Order of two Bloch levels at k = (1/2, 1/2, 0) in a body-centred tetragonal lattice with space group I4

A particle in the infinite continuum has H = −∇² + V, with

V = 0.3 C₁ − 0.4 C₂ + 0.2 C₃
C₁ = cos x cos z + cos y cos z
C₂ = cos x cos y
C₃ = cos(2x − y) sin z + cos(x + 2y) sin z

The coordinates are the phases bᵢ·r of the conventional cell's reciprocal basis, so ∇² = ∂x² + ∂y² + 0.75∂z², with energies in units of ħ²b₁²/2m. Reciprocal vectors G = (h, j, l) have integer entries with h + j + l even, and |G|² = h² + j² + 0.75l².

At Bloch vector k = (1/2, 1/2, 0), sector A is odd under (x, y, z) → (−x, −y, z). Sector B is even under (−x, −y, z). Bound their lowest levels, E_A and E_B, and Δ = E_B − E_A.

Bounds are rounded outwards (lower ones down, upper ones up). Percentages, and bounds on Δ for this V, come from the printed numbers.

Term by term V ≥ −(0.3×2 + 0.4×1 + 0.2×2) = −1.4, and subdividing the cell proves V ≥ v = −1.13.

Sector A has symmetrized waves of kinetic energy 0.5, 1.25, 1.25, …, of which 19 are needed.

function | kinetic energy t | mean square
f₁ = sin(x/2 + y/2) | 0.5 | 1/2
f₂ = sin(x/2 − y/2) sin z | 1.25 | 1/4
f₃ = sin(x/2 − y/2) cos z | 1.25 | 1/4
f₄ = sin(3x/2 − y/2) | 2.5 | 1/2
f₅ = sin(x/2 − 3y/2) | 2.5 | 1/2
f₆ = sin(3x/2 + y/2) cos z | 3.25 | 1/4
f₇ = sin(x/2 + 3y/2) sin z | 3.25 | 1/4
f₈ = sin(x/2 + 3y/2) cos z | 3.25 | 1/4
f₉ = sin(3x/2 + 3y/2) | 4.5 | 1/2
f₁₀ = sin(3x/2 − 3y/2) sin z | 5.25 | 1/4
f₁₁ = sin(3x/2 − 3y/2) cos z | 5.25 | 1/4
f₁₂ = sin(5x/2 + y/2) | 6.5 | 1/2
f₁₃ = sin(5x/2 − y/2) sin z | 7.25 | 1/4
f₁₄ = sin(5x/2 − y/2) cos z | 7.25 | 1/4
f₁₅ = sin(x/2 − 5y/2) sin z | 7.25 | 1/4
f₁₆ = sin(5x/2 − 3y/2) | 8.5 | 1/2
f₁₇ = sin(5x/2 + 3y/2) sin z | 9.25 | 1/4
f₁₈ = sin(3x/2 + 5y/2) sin z | 9.25 | 1/4
f₁₉ = sin(7x/2 − 3y/2) sin z | 15.25 | 1/4

C₁f₁ = (1/2) f₆ + (1/2) f₈
C₂f₁ = −(1/4) f₁ + (1/4) f₄ − (1/4) f₅ + (1/4) f₉
C₃f₁ = −(1/2) f₇ − (1/2) f₁₀ + (1/2) f₁₃ + (1/2) f₁₈
Vf₁ = 0.1 f₁ − 0.1 f₄ + 0.1 f₅ + 0.15 f₆ − 0.1 f₇ + 0.15 f₈ − 0.1 f₉ − 0.1 f₁₀ + 0.1 f₁₃ + 0.1 f₁₈
C₁f₄ = (1/2) f₃ + (1/2) f₆ + (1/2) f₁₁ + (1/2) f₁₄
C₂f₄ = (1/4) f₁ + (1/4) f₅ + (1/4) f₁₂ + (1/4) f₁₆
C₃f₄ = −(1/2) f₂ + (1/2) f₁₅ + (1/2) f₁₇ + (1/2) f₁₉
Vf₄ = −0.1 f₁ − 0.1 f₂ + 0.15 f₃ − 0.1 f₅ + 0.15 f₆ + 0.15 f₁₁ − 0.1 f₁₂ + 0.15 f₁₄ + 0.1 f₁₅ − 0.1 f₁₆ + 0.1 f₁₇ + 0.1 f₁₉

So f₁ has energy θ = 0.5 + 0.1 = 0.6, and squared couplings (after normalization) w₄ = 0.1² = 0.01, w₅ = 0.1² = 0.01, w₆ = 0.15²/2 = 0.01125, w₇ = 0.1²/2 = 0.005, w₈ = 0.15²/2 = 0.01125, w₉ = 0.1² = 0.01, w₁₀ = 0.1²/2 = 0.005, w₁₃ = 0.1²/2 = 0.005 and w₁₈ = 0.1²/2 = 0.005. Orthogonal to f₁ and f₄, H ≥ t + v ≥ 1.25 − 1.13 = 0.12. So E = 0.113 is a lower bound if the Schur complement of H − E on f₁ and f₄ is nonnegative. Each other function lowers that by at most the product of its couplings over t + v − E, which leaves 1/2 × [[a, b], [b, c]], with
a = 0.487 − 0.01/1.257 − 0.0275/2.007 − 0.01/3.257 − 0.005/4.007 − 0.005/6.007 − 0.005/8.007 ≥ 0.4595
c = 2.387 − 0.01625/0.007 − 0.01/1.257 − 0.01125/2.007 − 0.01125/4.007 − 0.01/5.257 − 0.01625/6.007 − 0.01/7.257 − 0.005/8.007 − 0.005/14.007 ≥ 0.0422
|b| = |−0.1 + 0.01/1.257 − 0.01125/2.007| ≤ 0.0977
As a > 0 and ac ≥ b², E_A ≥ 0.113. From above, f₁ + u f₄ has energy (0.6 − 0.2 u + 2.5 u²)/(1 + u²), and u = 0.052 gives E_A ≤ 0.595.

Sector B starts at t = 0.5, 1.25, 1.25, …, of which 19 are needed.

function | t | mean square
g₁ = cos(x/2 + y/2) | 0.5 | 1/2
g₂ = cos(x/2 − y/2) cos z | 1.25 | 1/4
g₃ = cos(3x/2 − y/2) | 2.5 | 1/2
g₄ = cos(x/2 − 3y/2) | 2.5 | 1/2
g₅ = cos(3x/2 + y/2) cos z | 3.25 | 1/4
g₆ = cos(x/2 + 3y/2) cos z | 3.25 | 1/4
g₇ = cos(x/2 + 3y/2) sin z | 3.25 | 1/4
g₈ = cos(x/2 + y/2) cos 2z | 3.5 | 1/4
g₉ = cos(3x/2 + 3y/2) | 4.5 | 1/2
g₁₀ = cos(3x/2 − 3y/2) cos z | 5.25 | 1/4
g₁₁ = cos(3x/2 − 3y/2) sin z | 5.25 | 1/4
g₁₂ = cos(3x/2 − y/2) cos 2z | 5.5 | 1/4
g₁₃ = cos(3x/2 − y/2) sin 2z | 5.5 | 1/4
g₁₄ = cos(x/2 − 3y/2) cos 2z | 5.5 | 1/4
g₁₅ = cos(5x/2 − y/2) sin z | 7.25 | 1/4
g₁₆ = cos(3x/2 + 3y/2) sin 2z | 7.5 | 1/4
g₁₇ = cos(3x/2 + 5y/2) sin z | 9.25 | 1/4
g₁₈ = cos(x/2 + 5y/2) sin 2z | 9.5 | 1/4
g₁₉ = cos(5x/2 − 3y/2) sin 2z | 11.5 | 1/4

C₁g₁ = g₂ + (1/2) g₅ + (1/2) g₆
C₂g₁ = (1/4) g₁ + (1/4) g₃ + (1/4) g₄ + (1/4) g₉
C₃g₁ = (1/2) g₇ + (1/2) g₁₁ + (1/2) g₁₅ + (1/2) g₁₇
Vg₁ = −0.1 g₁ + 0.3 g₂ − 0.1 g₃ − 0.1 g₄ + 0.15 g₅ + 0.15 g₆ + 0.1 g₇ − 0.1 g₉ + 0.1 g₁₁ + 0.1 g₁₅ + 0.1 g₁₇
C₁g₂ = (1/2) g₁ + (1/4) g₃ + (1/4) g₄ + (1/2) g₈ + (1/4) g₁₂ + (1/4) g₁₄
C₂g₂ = (1/4) g₂ + (1/4) g₅ + (1/4) g₆ + (1/4) g₁₀
C₃g₂ = (1/4) g₁₃ + (1/4) g₁₆ + (1/4) g₁₈ + (1/4) g₁₉
Vg₂ = 0.15 g₁ − 0.1 g₂ + 0.075 g₃ + 0.075 g₄ − 0.1 g₅ − 0.1 g₆ + 0.15 g₈ − 0.1 g₁₀ + 0.075 g₁₂ + 0.05 g₁₃ + 0.075 g₁₄ + 0.05 g₁₆ + 0.05 g₁₈ + 0.05 g₁₉

Here θ = 0.5 − 0.1 = 0.4, and w₂ = 0.3²/2 = 0.045, w₃ = 0.1² = 0.01, w₄ = 0.1² = 0.01, w₅ = 0.15²/2 = 0.01125, w₆ = 0.15²/2 = 0.01125, w₇ = 0.1²/2 = 0.005, w₉ = 0.1² = 0.01, w₁₁ = 0.1²/2 = 0.005, w₁₅ = 0.1²/2 = 0.005 and w₁₇ = 0.1²/2 = 0.005. Keeping g₁ and g₂, with E = 0.119 below 1.25 − 1.13:
a = 0.281 − 0.02/1.251 − 0.0275/2.001 − 0.01/3.251 − 0.005/4.001 − 0.005/6.001 − 0.005/8.001 ≥ 0.2454
c = 0.5155 − 0.01125/1.251 − 0.01/2.001 − 0.01125/2.251 − 0.005/4.001 − 0.006875/4.251 − 0.00125/6.251 − 0.00125/8.251 − 0.00125/10.251 ≥ 0.4931
|b| = |0.15 + 0.015/1.251 + 0.015/2.001| ≤ 0.1695
As a > 0 and ac ≥ b², E_B ≥ 0.119. From above, g₁ + u g₂ has energy (0.4 + 0.3 u + 0.575 u²)/(1 + 0.5 u²), and u = −0.37 gives E_B ≤ 0.345.

So far −0.476 ≤ Δ ≤ 0.232, which leaves the order open. Now let P project on a sector's n functions of least kinetic energy, listed above or not. Ritz's upper bound ignores the rest. Schur's lower bound keeps the couplings to them, but lowers V to −1.13 among them. Aronszajn's lowers W = V + 1.13 ≥ 0 to WP(PWP)⁻¹PW, and also bounds the second level, which Temple's inequality needs.

sector | n | Ritz (upper) | Schur | Aronszajn | Temple | (upper − best lower)/splitting | time
A | 1 | 0.60 | 0.11 | 0.11 | no bound | 185% | 4 ms
A | 3 | 0.600 | 0.551 | 0.553 | 0.478 | 18% | 4 ms
A | 9 | 0.5786 | 0.5713 | 0.5714 | 0.5413 | 2.7% | 4 ms
A | 20 | 0.5745 | 0.5728 | 0.5729 | 0.5609 | 0.60% | 6 ms
A | 44 | 0.573140 | 0.573127 | 0.573127 | 0.572938 | 0.0049% | 11 ms
A | 107 | 0.57312865 | 0.57312855 | 0.57312855 | 0.57312593 | 3.8×10⁻⁵% | 31 ms
B | 1 | 0.40 | −0.01 | 0.03 | no bound | 140% | 4 ms
B | 3 | 0.345 | 0.287 | 0.292 | 0.216 | 20% | 4 ms
B | 9 | 0.3148 | 0.3062 | 0.3065 | 0.2739 | 3.1% | 5 ms
B | 20 | 0.3097 | 0.3079 | 0.3080 | 0.2957 | 0.64% | 6 ms
B | 44 | 0.308244 | 0.308203 | 0.308204 | 0.307706 | 0.015% | 10 ms
B | 107 | 0.30820723 | 0.30820709 | 0.30820709 | 0.30820383 | 5.3×10⁻⁵% | 32 ms

Hence −0.26492156 ≤ Δ ≤ −0.26492132, and B is lower. Among all the levels at this k (uncertified), E_A is band 2 and E_B is band 1.

First-order perturbation theory gives Δ = −0.2. Second order gives 0.6 − 0.02/2 − 0.0275/2.75 − 0.01/4 − 0.005/4.75 − 0.005/6.75 − 0.005/8.75 ≈ 0.57514 for A, which is provably too high, by about 0.76% of |Δ|. For B it gives 0.4 − 0.045/0.75 − 0.02/2 − 0.0275/2.75 − 0.01/4 − 0.005/4.75 − 0.005/6.75 − 0.005/8.75 ≈ 0.31514, which is provably too high, by about 2.6% of |Δ|.

By Hellmann–Feynman, ⟨C⟩ is a level's slope in that term's amplitude. The means in the converged states are uncertified, and the last column is proved.

term | mean in f₁ | in state A | in g₁ | in state B | Δ without the term
C₁ | 0 | −0.07 | 0 | −0.47 | [−0.201, −0.200]
C₂ | −1/4 | −0.18 | 1/4 | 0.34 | [−0.0567, −0.0566]
C₃ | 0 | −0.04 | 0 | −0.04 | [−0.266, −0.265]